Magnetization steps of spins 1/2 on a 13-site fragment of the face-centred cubic lattice

All 13 sites have spin s = 1/2. H = Σ J Sᵢ·Sⱼ over 24 bonds:
J = 1 on 1–3, 1–5, 2–4, 2–6, 3–5, 3–7, 3–9, 3–11, 4–6, 4–8, 4–10, 4–13, 5–9, 5–11, 5–12, 6–10, 6–12, 6–13, 7–9, 8–10, 9–11, 9–12, 10–12, 10–13
Bound the lowest energy E(S) of each total spin. With M the total Sᶻ, which M are provably the ground state's in H − hM?

Bounds on E(S) are rounded outwards (lower ones down, upper ones up), and the largest ε is rounded up. Gaps, steps and percentages come from the printed numbers.

The polarized state has E(13/2) = 24×0.25 = 6. A magnon Σ uᵢS⁻ᵢ lowers this by ε if εuᵢ = Σⱼ J sⱼ(uᵢ − uⱼ). Here Σⱼ J sⱼ is 1 on {1,2,7,8}, 2.5 on {3,4,5,6,9,10}, 1.5 on {11,13} and 2 on {12}, which leads to ε(ε² − 4ε + 11/4)²(ε² − 4ε + 13/4)(ε² − 5ε + 11/2)(ε⁴ − 7ε³ + (63/4)ε² − (47/4)ε + 11/8) = 0. The largest ε is the top root of ε² − 5ε + 11/2, just under 3.3661. Magnons are bosons whose hard cores and SᶻSᶻ repulsion (J > 0) only raise the energy, so E(13/2 − k) ≥ 6 − 3.3661k, and ε is the saturation field.

For S = 7/2, split H − 2.6M into solvable pieces, whose minima add up to a lower bound. S(A) sums the spins on the sites A, and a ⊗ b → c gives the sizes of two spins and of their sum. M′ is a piece's own M:
  0.05 S₅·S₁₂ − 0.05M′ is least at 1/2 ⊗ 1/2 → 0: 0.05×(−0.75) − 0.05×0 = −0.0375; likewise S₆·S₁₂, S₉·S₁₂ and S₁₀·S₁₂
  0.2 S₃·S(1,7) − 0.3M′ is least at 1/2 ⊗ 1 → 1/2: 0.2×(−1) − 0.3×(1/2) = −0.35; likewise S₄·S(2,8)
  0.4 S₃·S(1,7,11) − 0.8M′ is least at 1/2 ⊗ 3/2 → 1: 0.4×(−1.25) − 0.8×1 = −1.3; likewise S₄·S(2,8,13)
  0.4 S₅·S(1,11) − 0.6M′ is least at 1/2 ⊗ 1 → 1/2: 0.4×(−1) − 0.6×(1/2) = −0.7; likewise S₆·S(2,13), S₉·S(7,11) and S₁₀·S(8,13)
  0.2 S₅·S(1,12) − 0.3M′ is least at 1/2 ⊗ 1 → 1/2: 0.2×(−1) − 0.3×(1/2) = −0.35; likewise S₆·S(2,12), S₉·S(7,12) and S₁₀·S(8,12)
  0.35 S₁₂·S(5,6,9,10) is least at 1/2 ⊗ 2 → 3/2: 0.35×(−1.5) = −0.525
  0.2 S(1,3,5)² − 0.45M′ is least at spin 1/2: 0.2×0.75 − 0.45×(1/2) = −0.075; likewise S(2,4,6)², S(3,7,9)² and S(4,8,10)²
  0.2 S(5,9,12)² − 0.6M′ is least at spin 1/2: 0.2×0.75 − 0.6×(1/2) = −0.15; likewise S(6,10,12)²
  0.3 S(3,5,9,11)² − 0.6M′ is least at spin 0: 0.3×0 − 0.6×0 = 0; likewise S(4,6,10,13)²
Bonds in several pieces get their full J: 2×0.4 + 0.2 = 1 on 1–3, 1–5; 0.6 + 0.4 = 1 on 3–5, 3–11, 5–9, 5–11; 0.4 + 0.35 + 0.2 + 0.05 = 1 on 5–12 (and bonds equivalent by symmetry). The pieces' fields total 0.8 + 0.6 + 0.45 + 2×0.3 = 2.45 on 1, 2, 7, 8; 0.8 + 0.6 + 2×0.45 + 0.3 = 2.6 on 3, 4; 3×0.6 + 0.45 + 0.3 + 0.05 = 2.6 on 5, 6, 9, 10; 0.8 + 3×0.6 = 2.6 on 11, 13; 2×0.6 + 4×0.3 + 4×0.05 = 2.6 on 12. The field missing on single spins costs at most 4×0.15×(1/2) = 0.3. Subtract the squares' s(s+1) terms, 4.5. The sum is −4×0.0375 − 2×0.35 − 2×1.3 − 4×0.7 − 4×0.35 − 0.525 − 4×0.075 − 2×0.15 − 0.3 − 4.5 = −13.575, so at M = S, E(S) ≥ −13.575 + 2.6S.

A moment bound minimizes ⟨H⟩ requiring only ⟨O†O⟩ ≥ 0 for spin polynomials O of a given degree (at degree 3, scalars and vectors on connected sites), and that S² acts as S(S+1) in the moments used. From degree 2 it also uses two facts about a sector's lowest state: ⟨[H, Sᵢ·Sⱼ×Sₖ]⟩ = 0, and ⟨[O, [H, O]]⟩ ≥ 0 for O = Σ c Sᵢ·Sⱼ. At S = 7/2 the sizes are 23 (<0.1 s), 426 (0.5 s) and 1359 (2 s) moments. Certified bounds on E(S), with the pieces retuned for each S:
S | multiplets | magnons ≥ | pieces ≥ | degree 1 ≥ | degree 2 ≥ | degree 3 ≥ | trial ≤
11/2 | 12 | 2.633 | 2.318 | −3.904 | 2.587 | 2.633 | 2.634
9/2 | 65 | −0.733 | −1.364 | −6.053 | −0.437 | −0.356 | −0.353
7/2 | 208 | −4.099 | −4.471 | −7.638 | −2.807 | −2.745 | −2.736
5/2 | 429 | −7.465 | −6.429 | −8.701 | −4.416 | −4.300 | −4.262
3/2 | 572 | −10.831 | −6.949 | −9.194 | −5.472 | −5.285 | −5.218
1/2 | 429 | −14.197 | −7.000 | −9.147 | −5.995 | −5.966 | −5.963

Relative to the spectrum's width, about 6 + 5.963 = 11.963, the worst gaps to the trial energies are 69% for magnons (at S = 1/2), 18% for pieces (at S = 5/2), 55% for degree 1 (at S = 11/2), 2.1% for degree 2 (at S = 3/2) and 0.56% for degree 3 (at S = 3/2).

M = S is lowest wherever its trial energy − hS is below the lower bound − hS′ of every other spin S′. That proves these steps below saturation:
  M = 1/2 between h = 0 and −5.285 + 5.963 = 0.678
  M = 3/2 between h = −5.218 + 5.966 = 0.748 and −4.3 + 5.218 = 0.918
  M = 5/2 between h = −4.262 + 5.285 = 1.023 and −2.745 + 4.262 = 1.517
  M = 7/2 between h = −2.736 + 4.3 = 1.564 and −0.356 + 2.736 = 2.38
  M = 9/2 between h = −0.353 + 2.745 = 2.392 and 2.633 + 0.353 = 2.986
  M = 11/2 between h = 2.634 + 0.356 = 2.99 and 6 − 2.634 = 3.366
The widest of these, at 7/13 of the full M, spans 24% of the saturation field.